Jaynes–Cummings–Hubbard model on the two-leg ladder at filling 1

Each site of the infinite two-leg ladder holds any number of photons a, and one two-level atom with lowering operator σ, so that n = a†a + σ†σ counts excitations. A site has 2 leg bonds and 1 rung bond.
H = −Σ_leg K_ij − Σ_rung K_ij + Σ u_i, with K_ij = a_i†a_j + h.c. and u = −10(a†σ + σ†a).
Bound e, the lowest energy per site at mean density ⟨n⟩ = 1.

Bounds and percentage ranges are rounded outwards (lower ends down, upper ends up). Gaps and other percentages come from the printed numbers.

Anderson's bound writes H as a sum of overlapping cluster Hamiltonians h, each at least its lowest level. A chemical potential handles the density: replacing u by v = u + 8n shifts e by 8. Each h conserves N = Σ n, so small N can be diagonalized (levels at or near the minimum are rounded down, to certified floors). For the tail of large N, h is bounded by a sum of one-site floors, since ±K_ij ≤ n_i + n_j, and a tangent to the lower polariton, −10√n, gives u ≥ −15/2 − (10/3)n.
A leg bond has h = −K₁₂ + (1/3)(v₁ + v₂). On |σ, σ⟩, |a, σ⟩, |a, a⟩, |aσ, 0⟩, |a², 0⟩ (symmetrized) it is [16/3, −(10/3)√2, 0, 0, 0; −(10/3)√2, 16/3, −(10/3)√2, −1, 0; 0, −(10/3)√2, 16/3, 0, −2; 0, −1, 0, 16/3, −(10/3)√2; 0, 0, −2, −(10/3)√2, 16/3]. For N = 0…5 the lowest levels are 0, −1.204, −1.9422, −1.861, −1.503, −0.979. For whole n the floor is (5/9)n − 2.5 ≥ 0.53n − 2.5 on each end, so h ≥ 0.53N − 5, which is at least −1.82 from N = 6 on.
A rung bond has the same h as a leg bond.
So e ≥ −8 − 1.9422 + 1/2 × (−1.9422) ≥ −10.914.

For the star of bonds around a site, let h be 0.61u + 5.33n at the centre, plus the mean of 0.26u + 2.57n − K over its 2 leg neighbours, plus 0.13u + 1.29n − 0.5K for its rung neighbour. For N = 0…7 the lowest levels are 0, −1.014, −1.296, −1.453, −1.4758, −1.273, −0.956, −0.561, and none is below −0.111 from there to N = 17. For whole n the floor is (539/300)n − 4.575 ≥ 0.35n − 4.575 on the centre, (211/600)n − 0.975 ≥ 0.35n − 0.975 on each of 2 tips and (107/300)n − 0.975 ≥ 0.35n − 0.975 on one tip, so h ≥ 0.35N − 7.5, which is at least −1.2 from N = 18 on. The stars add up to H with u replaced by u + 9.19n, so e ≥ −9.19 − 1.4758 ≥ −10.666.

Trial states bound e from above. The best Gutzwiller product of one-site states that was found has probabilities P(0), P(1), … ≈ 0.168, 0.678, 0.141, 0.012, 0.001, <0.001, … with |⟨a⟩| = 0.70 and |⟨σ⟩| = 0.41. From its unrounded amplitudes, on-site energy −8.97 and hopping −1.467 give e ≤ −10.437. Products of clusters of 2 sites, holding all the rung bonds, give −10.457. Matrix-product states of bond dimension 2, 4, 8 and 12 give −10.495, −10.523, −10.535 and −10.536.

In the table, a cluster's bonds first have equal weights within a class, each with its share of its ends. Then each u, n and bond gets its own weight. The chemical potential is optimized for every entry. Sectors up to the listed N (lower for a row's smaller clusters) are certified one by one, on symmetric states, which hold the lowest level by Perron–Frobenius. Gaps from the reweighted bounds to −10.536 are relative to T = 1.41, the size of the hopping energy in the matrix-product state.
clusters | sites | N ≤ | states in the largest sector | e ≥ (equal) | e ≥ (reweighted) | gap | seconds
bonds | 2, 2 | 18 | 37 | −10.914 | −10.914 | 27% | 0.1
pairs of adjacent bonds of one class + rung bonds | 3, 2 | 10 | 211 | −10.813 | −10.803 | 19% | 0.3
stars | 4 | 19 | 9558 | −10.678 | −10.666 | 9.2% | 3
4-rings | 4 | 12 | 1186 | −10.698 | −10.698 | 11% | 0.2

Once averaged over the lattice's symmetries, a state has the same ⟨n⟩, ⟨u⟩ and ⟨K⟩ throughout each class, and reweighting exploits that. The optimum of the equally weighted stars has these uncertified averages:
part | averages | its best share of the class's u or K
α: 1 site of degree 3 | ⟨n⟩ = 1.00, ⟨u⟩ = −9.15 | 0.61
β: 2 sites of degree 1 | ⟨n⟩ = 1.00, ⟨u⟩ = −9.36 | 0.26
γ: 1 site of degree 1 | ⟨n⟩ = 1.00, ⟨u⟩ = −9.36 | 0.13
2 leg bonds α–β | ⟨K⟩ = 0.95 | 1.00
1 rung bond α–γ | ⟨K⟩ = 0.95 | 1.00
After reweighting, ⟨u⟩ = −9.22 on sites, ⟨K⟩ = 0.96 on leg bonds and ⟨K⟩ = 0.96 on rung bonds. Leaving the weights of n or of u unoptimized gives −10.674 or −10.678. With all weights free, also making equivalent sites agree on every P(n) up to n = 4 gives −10.664. At the reweighted optimum (−10.666) the 4-site cluster has N = 4, and P(n) ≈ 0.128, 0.750, 0.117, 0.005, <0.001, … on a site of degree 3, against 0.141, 0.726, 0.125, 0.008, <0.001, … in the matrix-product state. Thus −10.664 ≤ e ≤ −10.536, and the Gutzwiller bound is too high by 7.0% to 17% of T.

With the hopping scaled by s, using reweighted 4-rings:
s | e ≥ | Gutzwiller e ≤
1/4 | −10.040 | −10.000
1/2 | −10.164 | −10.000
3/4 | −10.384 | −10.123
5/4 | −11.087 | −10.839
3/2 | −11.527 | −11.292
2 | −12.505 | −12.292
As e is concave in s, the true hopping energy at s = 1 is at least (−12.505 + 10.536)/1 = −1.969 and at most (−10.536 + 10.164)/0.5 = −0.744.